A moment hierarchy for spins 1 on a polyhedron of 9 triangles and 3 pentagons

All 11 sites have spin s = 1. H = Σ J Sᵢ·Sⱼ over 21 bonds:
J = 1 on the path 1–2–…–11, 1–6, 1–7, 2–11, 3–5, 4–8, 4–10, 5–8, 6–8, 7–9, 8–10, 9–11
It has 177,147 states and 6 site symmetries. Enclose its ground-state energy E₀.

Bounds are rounded outwards (lower ones down, upper ones up). Gaps and percentages come from the printed bounds.

Luttinger–Tisza. As a matrix, J + diag(μ) ⪰ 0 for μ = 2 on {1,3…7,9,10,11} and 3 on {2,8}. Then H + ½Σ μSᵢ² is a sum of squares, and E₀ ≥ −½Σ μ s(s+1) = −½(9×2×2 + 2×3×2) ≥ −24.000. With s² instead, unentangled states have ⟨H⟩ ≥ −12.000.

Or split H into solvable pieces and their symmetry images, and add up the minima. S(A) sums the spins on the sites A:
  S₂·S(1,3,11) ≥ −1×(3 + 1) = −4
  0.5 S(1,6,7)² ≥ 0; likewise S(3,4,5)² and S(9,10,11)²
  0.5 S(4,8,10)² ≥ 0; likewise S(5,6,8)² and S(7,8,9)²
Subtract the squares' s(s+1) terms, 9×2 = 18. So E₀ ≥ −4 − 18 = −22. Luttinger–Tisza's optimum would make S₂·S(1,3,11) ≈ −6.0, below its minimum.

From above, couple spins of sizes a and b to c (a ⊗ b → c), step by step. In a coupled state Sᵢ acts as gᵢS(A) (projection theorem), with g = 1 at first. Joining A to B adds the energy K times the product S(A)·S(B), where K = Σ J gᵢgⱼ over the bonds between them:
  Align S(1,3,11) to 3: g = 1/3.
  Align S(4,6,9) to 3: g = 1/3.
  Align S(5,7,10) to 3: g = 1/3.
  S(1,3,11) with S₂, 3 ⊗ 1 → 2: product (6 − 12 − 2)/2 = −4, K = 3×1×(1/3) = 1, energy −4; g scales by (12 − 4)/6 = 4/3 and −1/3.
  S(1,2,3,11) with S₈, 2 ⊗ 1 → 3: product (12 − 6 − 2)/2 = 2, K = 0, energy 0; g scales by (6 + 2)/12 = 2/3 and 1/3.
  S(1,2,3,8,11) with S(5,7,10), 3 ⊗ 3 → 3: product (12 − 12 − 12)/2 = −6, K = 3×1×(8/27)×(1/3) + 3×1×(1/3)×(1/3) = 17/27, energy −34/9; g scales by 1/2 and 1/2.
  S(1,2,3,5,7,8,10,11) with S(4,6,9), 3 ⊗ 3 → 0: product (0 − 12 − 12)/2 = −12, K = 3×1×(4/27)×(1/3) + 9×1×(1/6)×(1/3) = 35/54, energy −70/9.
So E₀ ≤ −4 − 34/9 − 70/9 = −140/9, with S = 0.

Matrix-product states of spin 0 keeping 10, 30 and 51 multiplets (0.7 s) certify E₀ ≤ −16.241, −16.527 and −16.535. From below, minimize ⟨H⟩ over moments that obey ⟨O†O⟩ ≥ 0 for O in a growing span of operators, and two commutator conditions that any ground state meets. Quadratics are Sᵢ·Sⱼ, Sᵢ×Sⱼ and the symmetric traceless tensors SᵢᵃSⱼᵇ (also with i = j). Gaps are relative to the best trial energy, −16.535:
  the identity and the 11 spins, which is Luttinger–Tisza with the best μ (13 moments, <0.1 s): E₀ ≥ −24.000, gap 45%
  + quadratics on the 21 bonds (146 moments, <0.1 s): E₀ ≥ −17.617, gap 6.5%
  + quadratics on 48 pairs within distance 2 (295 moments, 0.1 s): E₀ ≥ −17.229, gap 4.2%
  + quadratics on all 55 pairs (296 moments, 0.2 s): E₀ ≥ −17.190, gap 4.0%
  + ⟨[H, Sᵢ·Sⱼ×Sₖ]⟩ = 0 (296 moments, 0.1 s): E₀ ≥ −17.170, gap 3.8%
  + ⟨[O†, [H, O]]⟩ ≥ 0 (296 moments, 0.6 s): E₀ ≥ −17.021, gap 2.9%
  + Sᵢ(Sⱼ·Sₖ) and Sᵢ·Sⱼ×Sₖ on connected sites (1955 moments, 4 s): E₀ ≥ −16.699, gap 0.99%
So −1.5181 ≤ E₀/11 ≤ −1.5031. Entanglement gains at least −12 + 16.535 = 4.535, and the enclosure's width, 0.164, is 3.6% of that.

The quadratics gain 6.81 in reaching −17.190. That bound falls to −17.759 (8% of the gain lost) without Sᵢ·Sⱼ, falls to −20.445 (48% of the gain lost) without Sᵢ×Sⱼ and falls to −17.210 (under 1% of the gain lost) without the tensors.

Uncertified mean ⟨Sᵢ·Sⱼ⟩ in the last relaxation (trial state in brackets), for 36 of the 55 pairs:
  distance 1: −1.243 (−1.253) on 3 pairs like 1–2, −0.806 (−0.785) on 6 pairs like 1–6, −0.635 (−0.642) on 3 pairs like 4–5, −0.623 (−0.629) on 6 pairs like 4–8, −0.831 (−0.788) on 3 pairs like 4–10
  distance 2: 0.757 (0.805) on 3 pairs like 1–3, −0.308 (−0.371) on 6 pairs like 1–5
  distance 3: −0.444 (−0.456) on 6 pairs like 1–4
The pieces' gap of 33% arises as the trial state's unrounded correlations give S₂·S(1,3,11) ≈ −3.76 against −4, 0.5 S(1,6,7)² ≈ 0.79 against 0 and 0.5 S(4,8,10)² ≈ 0.95 against 0.

With ⟨H⟩ at most the trial energy, quadratics and commutators certify that in any ground state ⟨Sᵢ·Sⱼ⟩, averaged over the 6 pairs like 4–8, is in [−0.767, −0.435], out of [−2, 1]. Likewise S(S+1) ≤ 2.3, so the total spin is at most 1.